Where are the electrons of Gd¹²⁺?

Gd¹²⁺ (tellurium-like gadolinium) has 52 electrons and a fixed nucleus, with H = Σᵢ(−½∇ᵢ² − 64/rᵢ) + W (continuum, nonrelativistic, atomic units), where W sums 1/rᵢⱼ over 1326 pairs. Let n count the electrons within R of the nucleus. Bound ⟨n⟩ in an exact ground state, of energy E, for R = 0.032, 0.11, 0.35, 0.78 and 1.2 bohr.

Bounds are rounded outwards (lower ones down, upper ones up). The gap and percentages come from the printed numbers.

The Hartree–Fock determinant [Kr] 4d¹⁰ 4f⁵ 5s ⁷H° gives E ≤ −10779. So for any number t, a lower bound L on H + tn gives, in the ground state, t⟨n⟩ ≥ L − E ≥ L + 10779. Smearing the 52 electrons to Gaussians of width s lowers their repulsion, and their difference from a screening charge (charges q shaped like exp(−r²/a²)) has a positive Coulomb energy. Dropping that square gives Onsager's inequality W ≥ Σᵢu(rᵢ) − D, with u(r) = maxₛ[Σq erf(r/√(a² + s²))/r − 1/(√(2π)s)] and D = ΣΣqq′/√(π(a² + a′²)). That leaves independent electrons, whose lowest levels we add up. At t = 0, (q, a) = (1.7, 0.023), (6.2, 0.068), (16.6, 0.18), (27.2, 0.52) gives D ≤ 3787.67 (the unrounded sum of self-energies near 50.1, 226, 611, 568 and cross terms near 166, 175, 100, 604, 363, 926). At a few radii, with one term for each Gaussian and the smeared electron's self-energy last, adding the terms as rounded:

r | best s | u(r) | screened charge 64 − ru
0.01 | 0.016 | 66 + 99 + 104 + 59 − 25 = 303 | 61.0
0.03 | 0.021 | 47 + 93 + 102 + 59 − 19 = 282 | 55.5
0.1 | 0.042 | 16.9 + 57.2 + 92.3 + 58.1 − 9.5 = 215.0 | 42.5
0.3 | 0.099 | 5.7 + 20.7 + 53.2 + 52.3 − 4.0 = 127.9 | 25.6
1 | 0.34 | 1.70 + 6.20 + 16.60 + 26.58 − 1.17 = 49.91 | 14.1
3 | 1.3 | 0.57 + 2.06 + 5.53 + 9.04 − 0.31 = 16.89 | 13.3

Lower bounds on the filled levels of −½∇² − 64/r + u are 1s² −1759.30, 2s² −290.68, 2p⁶ −278.36, 3s² −71.58, 3p⁶ −65.85, 3d¹⁰ −54.86, 4s² −21.01, 4p⁶ −18.69, 4d¹⁰ −14.43, 4f⁶ −9.01, so E ≥ −7209.50 − 3787.67 ≥ −10998. That gap, 219 or 2.0% of the upper bound's size, gets divided by t, so t can't be small, while a large t distorts the atom.

The term tn is a barrier of radius R for t > 0, which bounds the count from below, and a well for t < 0, which bounds it from above. The screening is refitted each time. The table has the best t tried from a round series, and, if that gives information, a smaller and a larger one.

R | t | L | count
0.032 | 500 | −10050 | ≥ 1.4
0.032 | 1000 | −9223 | ≥ 1.5
0.032 | 2000 | −8033 | ≥ 1.3
0.032 | −300 | −11626 | ≤ 2.9
0.032 | −700 | −12547 | ≤ 2.6
0.032 | −1500 | −14787 | ≤ 2.7
0.11 | 100 | −10079 | ≥ 7.0
0.11 | 200 | −9277 | ≥ 7.5
0.11 | 500 | −7779 | ≥ 6.0
0.11 | −70 | −11710 | ≤ 13.3
0.11 | −150 | −12608 | ≤ 12.2
0.11 | −300 | −14592 | ≤ 12.8
0.35 | 30 | −10171 | ≥ 20.2
0.35 | 70 | −9204 | ≥ 22.5
0.35 | 150 | −8085 | ≥ 17.9
0.35 | −20 | −11589 | ≤ 40.5
0.35 | −50 | −12591 | ≤ 36.3
0.35 | −100 | −14641 | ≤ 38.7
0.78 | 15 | −10364 | ≥ 27.6
0.78 | 30 | −9854 | ≥ 30.8
0.78 | 70 | −8703 | ≥ 29.6
0.78 | −700 | −47277 | ≤ 52.2 (no information)
1.2 | 15 | −10289 | ≥ 32.6
1.2 | 30 | −9725 | ≥ 35.1
1.2 | 70 | −8580 | ≥ 31.4
1.2 | −700 | −47390 | ≤ 52.4 (no information)

For the barrier of height 70 and radius 0.35, (q, a) = (2, 0.025), (7.6, 0.078), (9.2, 0.23), (32.7, 0.6) gives D ≤ 2955.68 and, per electron, the lower bounds 1s² −1729.30, 2s² −254.86, 2p⁶ −243.88, 3s² −40.90, 3p⁶ −35.04, 3d¹⁰ −23.82, 4s² −17.02, 4p⁶ −14.66, 4d¹⁰ −10.24, 4f⁶ −10.20, so H + tn ≥ −6247.44 − 2955.68 ≥ −9204. Hence ⟨n⟩ ≥ (−9204 + 10779)/70 ≥ 22.5. Keeping the screening of t = 0 would give only 19.5.

For the well of depth 50 and radius 0.35, (q, a) = (1.7, 0.023), (6.2, 0.066), (29.7, 0.22), (14.2, 0.46) gives D ≤ 4595.46 and, per electron, the lower bounds 1s² −1782.75, 2s² −316.29, 2p⁶ −303.56, 3s² −97.74, 3p⁶ −92.25, 3d¹⁰ −81.67, 4s² −19.93, 4p⁶ −17.83, 4f¹⁴ −16.66, 4d² −14.68, so H + tn ≥ −7994.56 − 4595.46 ≥ −12591. Hence ⟨n⟩ ≤ (−12591 + 10779)/(−50) ≤ 36.3. Keeping the screening of t = 0 would give only 38.3.

Taking the best rows, and that the count lies between 0 and 52:

R | subshells with ⟨r⟩ < R | determinant's count | certified count | enclosed charge 64 − ⟨n⟩
0.032 | 1s | 2.0 | 1.5 to 2.6 | 61.4 to 62.5
0.11 | 1s 2s 2p | 9.6 | 7.5 to 12.2 | 51.8 to 56.5
0.35 | 1s 2s 2p 3s 3p 3d | 28.2 | 22.5 to 36.3 | 27.7 to 41.5
0.78 | 1s 2s 2p 3s 3p 3d 4s 4p 4d 4f | 46.0 | 30.8 to 52.0 | 12.0 to 33.2
1.2 | 1s 2s 2p 3s 3p 3d 4s 4p 4d 4f | 51.0 | 35.1 to 52.0 | 12.0 to 28.9

The intervals span 55%, 49%, 49%, 46% and 33% of the determinant's counts. On average at most 16.9 electrons lie beyond 1.2 bohr.